Two-electron density-matrix bounds for the acetaldehyde enolate ion (H₂CCHO⁻), (10e, 9o)

The model geometry is planar Cs, with these bond lengths in Å: C1–C2 1.39; C2–O 1.25; C1–H1 1.09; C1–H2 1.09; C2–H3 1.14. Angles: O–C2–C1 131°, H1–C1–C2 121°, H2–C1–C2 121°, H3–C2–C1 111°. Dihedral: H1–C1–C2–O 0°. H is the Coulomb Hamiltonian of 10 electrons in the 9 natural orbitals of a ¹A′ CASSCF/cc-pVDZ solution, with 7 inner orbitals (7 a′) kept full. This finite model is defined by its integrals in double precision, and its lower bounds say nothing about the continuum.

Orbitals (Cs labels; main atomic weights):
1 (a″): π(C2–O); O 2p 75%, C2 2p 24%
2 (a′): σ(C1–C2, C1–H1); C1 2s 24%, C2 2s 20%, C1 2p 20%
3 (a′): σ(C1–H1); C1 2p 35%, H1 1s 29%, H3 1s 11%
4 (a′): σ(C1–C2, C2–H3); C2 2p 37%, H3 1s 35%
5 (a″): π(C1–C2); C1 2p 71%, C2 2p 20%
6 (a″): π*(C1–C2, C2–O); C2 2p 53%, C1 2p 29%
7 (a′): σ*(C1–C2, C2–H3); H3 1s 33%, C2 2s 30%, C2 2p 12%
8 (a′): σ*(C1–H1); H1 1s 34%, C1 2s 21%, C1 2p 16%
9 (a′): σ*(C1–C2); C1 2p 34%, C2 2p 29%, H1 1s 11%

The determinant Φ with occupations |222220000⟩ lies at −152.2988 hartree. E is H's lowest singlet eigenvalue, in millihartree (mEh) from there, and −E will be called the correlation energy. How closely does each positivity condition bound E, and what does it forbid?

Energy bounds are rounded outwards (lower ones down, upper ones up). The gaps and percentages that follow come from the printed numbers, and are rounded down where marked ≥.

⟨H⟩ is linear in the one- and two-electron density matrices (the moments), so its minimum under conditions that every state obeys is a lower bound, here certified in interval arithmetic. The minimizing moments are called the optimum. With annihilators a, occupations n = a†a and their total N, ⟨B†B⟩ ≥ 0 for any linear combination B of monomials aa (D), a†a† (Q) or a†a (G). For aaa (T1) or a†aa (T2), the three-electron terms cancel in ⟨B†B + BB†⟩ ≥ 0. The moments are spin-invariant, and obey the sum rules ⟨X(N − 10)⟩ = ⟨XS_z⟩ = 0 for X = 1 or a†a. So the 10 electrons form 15 singlet and 30 triplet pairs, and the 8 holes 10 and 18. The 918 distinct moments fill blocks of these sizes.
operators | A′ | A″
D, Q, spin 0 | 27 | 18
D, Q, spin 1 | 18 | 18
G, spin 0 | 45 | 36
G, spin 1 | 45 | 36
T1, spin 1/2 | 124 | 116
T1, spin 3/2 | 38 | 46
T2, spin 1/2 | 378 | 351
T2, spin 3/2 | 162 | 162

H couples Φ by V = 115 mEh to a function with occupations |222202000⟩ that lies Δ = 770 above it, so those two alone reach about Δ/2 − √(V² + Δ²/4) = −17. Full CI (2,688 ¹A′ functions) gives a state Ψ with the leading weights |222220000⟩ 0.944, |222202000⟩ 0.015, |022222000⟩ 0.0032, |222111001⟩ 0.0030, |222020200⟩ 0.0027, |212211100⟩ 0.0026 and occupations 1.992, 1.984, 1.979, 1.975, 1.956, 0.052, 0.024, 0.021, 0.017. Ψ proves E ≤ −91.075 and is numerically exact, so a lower bound's gap to that is its own slack. Among cheaper upper bounds, CISD (123 functions) gives −86.7, CISDT (545 functions) gives −87.5 and CISDTQ (1,401 functions) gives −90.990.

In the ladder, Pauli caps each spin orbital at one electron. An eigenvalue is the least value of a condition's mean square over B with coefficients of norm 1, and the last column has those below −10⁻⁵ of the next two conditions, at each optimum.
conditions | E ≥ | gap | gap over −E | seconds | eigenvalues
D | −7163 | 7071.925 | 7765% | 0.4 | Q −4.0, G −20
D+Pauli | −4814 | 4722.925 | 5186% | 0.3 | Q −1.0, G −6.7
DQ | −638 | 546.925 | 601% | 0.3 | G −2.1, T1 −0.42
DG | −111.2 | 20.125 | 22% | 0.5 | Q −0.035, T1 −0.032
DQG | −100.88 | 9.805 | 11% | 0.6 | T1 −0.0050, T2 −0.0078
DQG+T1 | −94.08 | 3.005 | 3.3% | 1.3 | T2 −0.0018
DQG+T2 | −91.349 | 0.274 | 0.30% | 11 | –
DQG+T1+T2 | −91.349 | 0.274 | 0.30% | 12 | –

D alone lets orbital 3 [σ(C1–H1)] hold 4.35 electrons, and Pauli closes 33% of the D gap.

The D+Pauli optimum violates Q, for example on orbital 1 [π(C2–O)]. For B = a†₁↑a†₁↓, B†B = (1−n₁↑)(1−n₁↓) = 1 − n₁↑ − n₁↓ + n₁↑n₁↓ has the mean 0.003 in Ψ, but −0.960 in that optimum. In all, Q closes 88% of the D+Pauli gap. Imposing this inequality alone gives E ≥ −4499, or 7.5% of the gain from Q.

The DQ optimum violates G, for example on orbitals 2 [σ(C1–C2, C1–H1)] and 3 [σ(C1–H1)]. Take B₁ = a†₃↓a₂↓ and B₂ = a†₂↑a₃↑.
rounded mean of | Ψ | DQ
B₁†B₁ = n₂↓(1−n₃↓) = n₂↓ − n₂↓n₃↓ | 0.010 | 0.034
B₂†B₂ = (1−n₂↑)n₃↑ = n₃↑ − n₂↑n₃↑ | 0.008 | −0.053
B₁†B₂ = a†₂↓a₃↓a†₂↑a₃↑ = a†₂↑a†₂↓a₃↓a₃↑ | 0.002 | −0.235
The last column's −0.053 for B₂ is already impossible, and the cross term makes it worse. For B = B₁ + B₂, ⟨B†B⟩ = 0.034 − 0.053 − 2×0.235 = −0.489, against 0.022 in Ψ. In all, G closes 98% of the DQ gap. Imposing this 2×2 block alone gives E ≥ −636, or 0.4% of the gain from G. All of G on these 2 orbitals gives E ≥ −635, or 0.6% of that gain.

The DG optimum violates Q, for example on orbitals 1 [π(C2–O)] and 6 [π*(C1–C2, C2–O)]. Take B₁ = a†₆↑a†₆↓ and B₂ = a†₁↑a†₁↓.
rounded mean of | Ψ | DG
B₁†B₁ = (1−n₆↑)(1−n₆↓) = 1 − n₆↑ − n₆↓ + n₆↑n₆↓ | 0.968 | 0.958
B₂†B₂ = (1−n₁↑)(1−n₁↓) = 1 − n₁↑ − n₁↓ + n₁↑n₁↓ | 0.003 | 0.003
B₁†B₂ = a₆↓a₆↑a†₁↑a†₁↓ = a†₁↑a†₁↓a₆↓a₆↑ | −0.056 | −0.101
For B = B₁ + 7B₂, the last column gives ⟨B†B⟩ = 0.958 + 49×0.003 − 14×0.101 = −0.309, against 0.331 in Ψ. In all, Q closes 51% of the DG gap. Imposing this 2×2 block alone gives E ≥ −109.94, or 12% of the gain from Q. All of Q on these 2 orbitals gives E ≥ −109.22, or 19% of that gain.

The DQG optimum violates T1, for example on orbitals 2 [σ(C1–C2, C1–H1)], 4 [σ(C1–C2, C2–H3)], 7 [σ*(C1–C2, C2–H3)], 8 [σ*(C1–H1)] and 9 [σ*(C1–C2)]. Take B₁ = a₈↑a₇↑a₄↑, B₂ = a₉↑a₇↑a₂↑ and B₃ = a₉↑a₇↑a₄↑ (braces are anticommutators).
rounded mean of | Ψ | DQG
{B₁†, B₁} = n₄↑n₇↑n₈↑ + (1−n₄↑)(1−n₇↑)(1−n₈↑) = 1 − n₄↑ − n₇↑ − n₈↑ + n₄↑n₇↑ + n₄↑n₈↑ + n₇↑n₈↑ | 0.00456 | 0.00396
{B₂†, B₂} = n₂↑n₇↑n₉↑ + (1−n₂↑)(1−n₇↑)(1−n₉↑) | 0.00278 | 0.00311
{B₃†, B₃} = n₄↑n₇↑n₉↑ + (1−n₄↑)(1−n₇↑)(1−n₉↑) | 0.00292 | 0.00150
{B₁†, B₂} = [n₇↑ + (1−n₇↑)]a†₄↑a†₈↑a₉↑a₂↑ = a†₄↑a†₈↑a₉↑a₂↑ | −0.00184 | −0.00237
{B₁†, B₃} = [n₄↑n₇↑ − (1−n₄↑)(1−n₇↑)]a†₈↑a₉↑ = −(1 − n₄↑ − n₇↑)a†₈↑a₉↑ | 0.00151 | 0.00158
{B₂†, B₃} = [n₇↑n₉↑ − (1−n₇↑)(1−n₉↑)]a†₂↑a₄↑ = −(1 − n₇↑ − n₉↑)a†₂↑a₄↑ | 0.00090 | 0.00120
For B = B₁ + B₂ − B₃, the last column gives ⟨B†B + BB†⟩ = 0.00396 + 0.00311 + 0.00150 − 2×0.00237 − 2×0.00158 − 2×0.00120 = −0.00173, against 0.00176 in Ψ. In all, T1 closes 69% of the DQG gap. Imposing this 3×3 block alone gives E ≥ −100.85, or 0.4% of the gain from T1. All of T1 on these 5 orbitals gives E ≥ −100.62, or 3.8% of that gain.

The DQG optimum violates T2, for example on orbitals 3 [σ(C1–H1)], 4 [σ(C1–C2, C2–H3)], 5 [π(C1–C2)] and 6 [π*(C1–C2, C2–O)]. Take B₁ = a†₃↑a₆↑a₅↑ and B₂ = a†₄↑a₆↑a₅↑.
rounded mean of | Ψ | DQG
{B₁†, B₁} = (1−n₃↑)n₅↑n₆↑ + n₃↑(1−n₅↑)(1−n₆↑) = n₃↑ − n₃↑n₅↑ − n₃↑n₆↑ + n₅↑n₆↑ | 0.00179 | 0.00335
{B₂†, B₂} = (1−n₄↑)n₅↑n₆↑ + n₄↑(1−n₅↑)(1−n₆↑) | 0.00152 | −0.00010
{B₁†, B₂} = −[n₅↑n₆↑ − (1−n₅↑)(1−n₆↑)]a†₄↑a₃↑ = (1 − n₅↑ − n₆↑)a†₄↑a₃↑ | 0.00003 | 0.00114
The last column's −0.00010 for B₂ is already impossible, and the cross term makes it worse. For B = B₁ − 2B₂, ⟨B†B + BB†⟩ = 0.00335 − 4×0.00010 − 4×0.00114 = −0.00161, against 0.00775 in Ψ. In all, T2 closes 97% of the DQG gap. Imposing this 2×2 block alone gains next to nothing. All of T2 on these 4 orbitals gives E ≥ −100.82, or 0.6% of the gain from T2.

The DQG+T1 optimum violates T2, for example on orbitals 1 [π(C2–O)], 2 [σ(C1–C2, C1–H1)], 3 [σ(C1–H1)] and 5 [π(C1–C2)]. Take B₁ = a†₂↓a₃↑a₁↑, B₂ = a†₅↓a₅↑a₁↑ and B₃ = a†₁↓a₅↑a₁↑.
rounded mean of | Ψ | DQG+T1
{B₁†, B₁} = n₁↑(1−n₂↓)n₃↑ + (1−n₁↑)n₂↓(1−n₃↑) = n₂↓ − n₁↑n₂↓ + n₁↑n₃↑ − n₂↓n₃↑ | 0.00642 | 0.00670
{B₂†, B₂} = n₁↑n₅↑(1−n₅↓) + (1−n₁↑)(1−n₅↑)n₅↓ | 0.00586 | 0.00591
{B₃†, B₃} = n₁↑(1−n₁↓)n₅↑ + (1−n₁↑)n₁↓(1−n₅↑) | 0.00062 | 0.00019
{B₁†, B₂} = [n₁↑ + (1−n₁↑)]a†₃↑a†₅↓a₅↑a₂↓ = a†₃↑a†₅↓a₅↑a₂↓ | 0.00005 | 0.00017
{B₁†, B₃} = −[n₁↑ + (1−n₁↑)]a†₁↓a†₃↑a₅↑a₂↓ = −a†₁↓a†₃↑a₅↑a₂↓ | 0.00042 | 0.00080
{B₂†, B₃} = −[n₁↑n₅↑ − (1−n₁↑)(1−n₅↑)]a†₁↓a₅↓ = (1 − n₁↑ − n₅↑)a†₁↓a₅↓ | −0.00104 | −0.00111
For B = B₁ − B₂ − 5B₃, the last column gives ⟨B†B + BB†⟩ = 0.00670 + 0.00591 + 25×0.00019 − 2×0.00017 − 10×0.00080 − 10×0.00111 = −0.00208, against 0.01308 in Ψ. In all, T2 closes 91% of the DQG+T1 gap. Imposing this 3×3 block alone gains next to nothing. All of T2 on these 4 orbitals gains next to nothing.

The optima's moments, here and above, are uncertified. In this selection, n with no arrow counts both spins, and S is an orbital's spin.
rounded mean of | Ψ | DQG+T1+T2 | DQG+T1 | DQG | DQ
n₁ | 1.992 | 1.992 | 1.991 | 1.990 | 1.719
n₂ | 1.984 | 1.984 | 1.983 | 1.981 | 1.450
n₃ | 1.979 | 1.979 | 1.979 | 1.976 | 1.276
n₄ | 1.975 | 1.975 | 1.973 | 1.974 | 1.338
n₅ | 1.956 | 1.956 | 1.954 | 1.947 | 1.498
n₆ | 0.052 | 0.052 | 0.055 | 0.061 | 0.761
n₇ | 0.024 | 0.024 | 0.026 | 0.026 | 0.651
n₈ | 0.021 | 0.021 | 0.022 | 0.024 | 0.735
n₉ | 0.017 | 0.017 | 0.018 | 0.021 | 0.573
a†₆↑a†₆↓a₅↓a₅↑ | −0.122 | −0.122 | −0.122 | −0.127 | −0.227
a†₆↑a†₆↓a₁↓a₁↑ | −0.056 | −0.056 | −0.060 | −0.063 | −0.025
a†₇↑a†₇↓a₄↓a₄↑ | −0.053 | −0.053 | −0.054 | −0.062 | −0.056
S₅·S₆ | −0.006 | −0.006 | −0.006 | −0.006 | 0.127

So −91.349 ≤ E ≤ −91.075. CISD provably holds at least 86.7/100.88 ≥ 85.9% of the correlation energy by DQG, and 86.7/91.349 ≥ 94.9% by DQG+T1+T2.